Consistent marginals for a spin-½ Heisenberg strip with five sites, two triangles and two pendant spins per cell

Each cell n ∈ ℤ has spins aₙ, bₙ, cₙ, dₙ and fₙ of length ½ (ħ = 1), and

H = Σₙ [aₙ·bₙ + aₙ·cₙ + cₙ·aₙ₊₁ + aₙ·dₙ + dₙ·aₙ₊₁ + cₙ·dₙ + dₙ·fₙ].

Bound the ground-state energy per cell, e, by requiring a cluster's density matrix to look translation invariant.

Gaps and percentages come from the printed, rounded numbers, unless stated otherwise.

On the consecutive sites b₁, c₁, d₁, f₁, a₂, b₂, c₂, d₂ (written b₁…d₂), sharing each term equally among its copies gives

K = a₂·b₂ + a₂·c₂ + c₁·a₂ + a₂·d₂ + d₁·a₂ + (1/2) (c₁·d₁ + c₂·d₂) + d₁·f₁,

whose translates add up to H. The lowest sectors of K begin at −2.18472 for total spin 0 (14 multiplets), −2.18472 for 1 (28) and −2.18404 for 2 (20). So e ≥ −2.1848 (bounds are verified and rounded outwards). Averaged over translations, the true state has the same reduced density matrix (marginal) on b₁c₁d₁ and b₂c₂d₂, and minimizing ⟨K⟩ under that condition raises the bound to −2.1516. To see what matters, each row below requires one more operator to have the same mean on all its copies in the cluster. Each was picked for its gain and simplicity, from up to 13 tried at that step.

operator | copies' means in the previous optimal density matrix | e ≥ | part of the full gain so far | lost if only this row is dropped (from unrounded values)
cₙ·dₙ | 0.02, −0.75 | −2.1843 | 2% | over 99.9%
bₙ·dₙ | −0.01, 0.19 | −2.1630 | 66% | 98%
bₙ·cₙ | −0.03, 0.23 | −2.1516 | 100% | 34%

The multipliers of these conditions add terms that cancel between translates. Rounded, they give the certificate

K′ = a₂·b₂ + a₂·c₂ + c₁·a₂ + a₂·d₂ + d₁·a₂ + 0.66 c₁·d₁ + 0.34 c₂·d₂ + d₁·f₁ − 0.34 b₁·d₁ + 0.34 b₂·d₂ − 0.34 b₁·c₁ + 0.34 b₂·c₂.

The lowest sectors of K′ begin at −1.930 for total spin 0, −2.147 for 1 and −2.15361 for 2. So e ≥ −2.1537. The last row's −2.1516 uses the multipliers before rounding, in a separate certificate.

Matrix-product states of bond dimension χ give e ≤ −1.917 (χ = 2), −2.061 (χ = 4), −2.0846 (χ = 8), −2.0853 (χ = 16) and −2.0854 (χ = 32). The best product state found has −1.2500, so the correlation energy is about 0.8354. The table's three lower bounds impose no condition, equal means for the terms of H, and equal marginals. The gap from the third to −2.0854 is given relative to the correlation energy.

best cluster tried of each length | states | no condition | terms of H | marginals | gap | time
a₁…a₂ | 64 | −2.495 | −2.495 | −2.495 | 49% | 0.08 s
c₁…d₂ | 128 | −2.1848 | −2.1843 | −2.1843 | 12% | 0.04 s
b₁…d₂ | 256 | −2.1848 | −2.1843 | −2.1516 | 7.9% | 0.05 s
a₁…d₂ | 512 | −2.459 | −2.131 | −2.119 | 4.0% | 0.2 s
a₁…f₂ | 1024 | −2.313 | −2.131 | −2.113 | 3.3% | 0.4 s
c₁…c₃ | 2048 | −2.245 | −2.120 | −2.101 | 1.9% | 1 s
b₁…c₃ | 4096 | −2.245 | −2.120 | −2.0929 | 0.90% | 5 s

Hence −2.0929 ≤ e ≤ −2.0854. The lower bound comes from the marginals on b₁…c₃, by a separate certificate that is not printed. On b₁…c₃, operators outside H close 78% of the gap left at −2.120.

uncertified mean (a selection) | optimum on 8 spins | on 12 | trial state
aₙ·bₙ | −0.402 | −0.467 | −0.481
aₙ·cₙ | −0.327 | −0.320 | −0.312
cₙ·aₙ₊₁ | −0.336 | −0.323 | −0.312
aₙ·dₙ | −0.227 | −0.141 | −0.134
dₙ·aₙ₊₁ | −0.134 | −0.141 | −0.134
cₙ·dₙ | −0.018 | −0.019 | −0.030
dₙ·fₙ | −0.708 | −0.680 | −0.682
bₙ·dₙ | 0.082 | 0.098 | 0.098